A particle in a wavy disc with the harmonics 2, 3 and 4

A hard wall follows (ρ cos t, ρ sin t), with ρ = 1 − 0.1 cos 2t + 0.05 cos 3t − 0.05 cos 4t. Bound the lowest eigenvalue λ of the continuum −∇² inside.

Bounds, including those on the sums u and v, are rounded outwards (lower ones down, upper ones up). Percentages come from the printed bounds.

The area is 1.0075π, so Faber–Krahn gives λ ≥ 5.740. In polar coordinates, these two sums solve −∇²ψ = k²ψ exactly, for k = 2.4 and 2.48:

u = J₀(2.4r) + 0.01 J₁(2.4r) cos θ − 0.32 J₂(2.4r) cos 2θ + 0.3 J₃(2.4r) cos 3θ − 1.1 J₄(2.4r) cos 4θ + 0.35 J₅(2.4r) cos 5θ − 3.7 J₆(2.4r) cos 6θ
v = J₀(2.48r) + 0.08 J₁(2.48r) cos θ − 0.34 J₂(2.48r) cos 2θ + 0.3 J₃(2.48r) cos 3θ − 0.96 J₄(2.48r) cos 4θ + 0.22 J₅(2.48r) cos 5θ − 3 J₆(2.48r) cos 6θ

Along the part of the wall that symmetry doesn't repeat, with each term rounded to four decimals and left out if that gives zero:

t | r | u on the wall | v on the wall
0° | 0.900 | 0.1327 + 0.0056 − 0.1239 + 0.0466 − 0.0491 + 0.0035 − 0.0069 = 0.0085 | 0.0926 + 0.0441 − 0.1364 + 0.0504 − 0.0481 + 0.0026 − 0.0067 = −0.0015
15° | 0.924 | 0.1009 + 0.0053 − 0.1104 + 0.0351 − 0.0269 + 0.0010 = 0.0050 | 0.0605 + 0.0418 − 0.1214 + 0.0378 − 0.0263 + 0.0007 = −0.0069
30° | 0.975 | 0.0341 + 0.0046 − 0.0674 + 0.0324 − 0.0044 + 0.0108 = 0.0101 | −0.0068 + 0.0358 − 0.0738 + 0.0317 − 0.0032 + 0.0105 = −0.0058
45° | 1.015 | −0.0156 + 0.0036 − 0.0434 + 0.0743 − 0.0043 = 0.0146 | −0.0565 + 0.0279 − 0.0466 + 0.0724 − 0.0031 = −0.0059
60° | 1.025 | −0.0283 + 0.0025 + 0.0704 − 0.0628 + 0.0384 + 0.0032 − 0.0143 = 0.0091 | −0.0690 + 0.0195 + 0.0768 − 0.0673 + 0.0374 + 0.0023 − 0.0139 = −0.0142
75° | 1.026 | −0.0298 + 0.0013 + 0.1221 − 0.0445 − 0.0386 + 0.0062 = 0.0167 | −0.0705 + 0.0101 + 0.1331 − 0.0477 − 0.0376 + 0.0045 = −0.0081
90° | 1.050 | −0.0583 + 0.1436 − 0.0833 + 0.0163 = 0.0183 | −0.0987 + 0.1562 − 0.0811 + 0.0159 = −0.0077
105° | 1.097 | −0.1120 − 0.0012 + 0.1282 + 0.0512 − 0.0481 − 0.0083 = 0.0098 | −0.1514 − 0.0090 + 0.1388 + 0.0547 − 0.0467 − 0.0060 = −0.0196
120° | 1.125 | −0.1424 − 0.0022 + 0.0751 + 0.0762 + 0.0522 − 0.0048 − 0.0239 = 0.0302 | −0.1809 − 0.0165 + 0.0811 + 0.0813 + 0.0506 − 0.0035 − 0.0231 = −0.0110
135° | 1.085 | −0.0991 − 0.0033 + 0.0501 + 0.0930 + 0.0058 = 0.0465 | −0.1388 − 0.0251 + 0.0536 + 0.0903 + 0.0042 = −0.0158
150° | 0.975 | 0.0341 − 0.0046 − 0.0674 + 0.0324 + 0.0044 + 0.0108 = 0.0097 | −0.0068 − 0.0358 − 0.0738 + 0.0317 + 0.0032 + 0.0105 = −0.0710
165° | 0.853 | 0.1967 − 0.0055 − 0.1007 − 0.0290 − 0.0203 − 0.0007 = 0.0405 | 0.1578 − 0.0438 − 0.1113 − 0.0314 − 0.0199 − 0.0005 = −0.0491
180° | 0.800 | 0.2702 − 0.0058 − 0.1071 − 0.0349 − 0.0323 − 0.0020 − 0.0035 = 0.0846 | 0.2331 − 0.0462 − 0.1187 − 0.0379 − 0.0317 − 0.0015 − 0.0034 = −0.0063

A fine grid with a bound on the second derivative proves u ≥ 0.0047 and v ≤ −0.0015 on the whole wall. As v(0) = 1, a nodal domain of v lies inside, so λ ≤ 2.48² = 6.1504. If u were negative somewhere inside, that nodal domain would have the level 2.4², and so by Faber–Krahn an area of at least 1.004π. For r ≤ 0.1, |Jₘ(x)| ≤ (x/2)ᵐ/m! gives u ≥ J₀(0.24) − 0.004 > 0. The remaining area 0.9975π is too small. So u is positive, and by Barta λ ≥ 2.4² = 5.76. Linear programs for the coefficients, which must leave a margin for the gaps in the grid, give:

highest order | lower | upper | gap/upper | time
0 | 4.56 | 9.04 | 50% | 0.2 s
1 | 4.93 | 7.98 | 38% | 0.4 s
2 | 5.13 | 6.73 | 24% | 0.4 s
4 | 5.76 | 6.18 | 6.8% | 0.5 s
7 | 5.85 | 6.09 | 3.9% | 0.7 s
11 | 5.929 | 6.009 | 1.3% | 1.0 s
17 | 5.956 | 5.982 | 0.43% | 1.5 s

The best lower bound, 5.956, beats Faber–Krahn by 3.8%.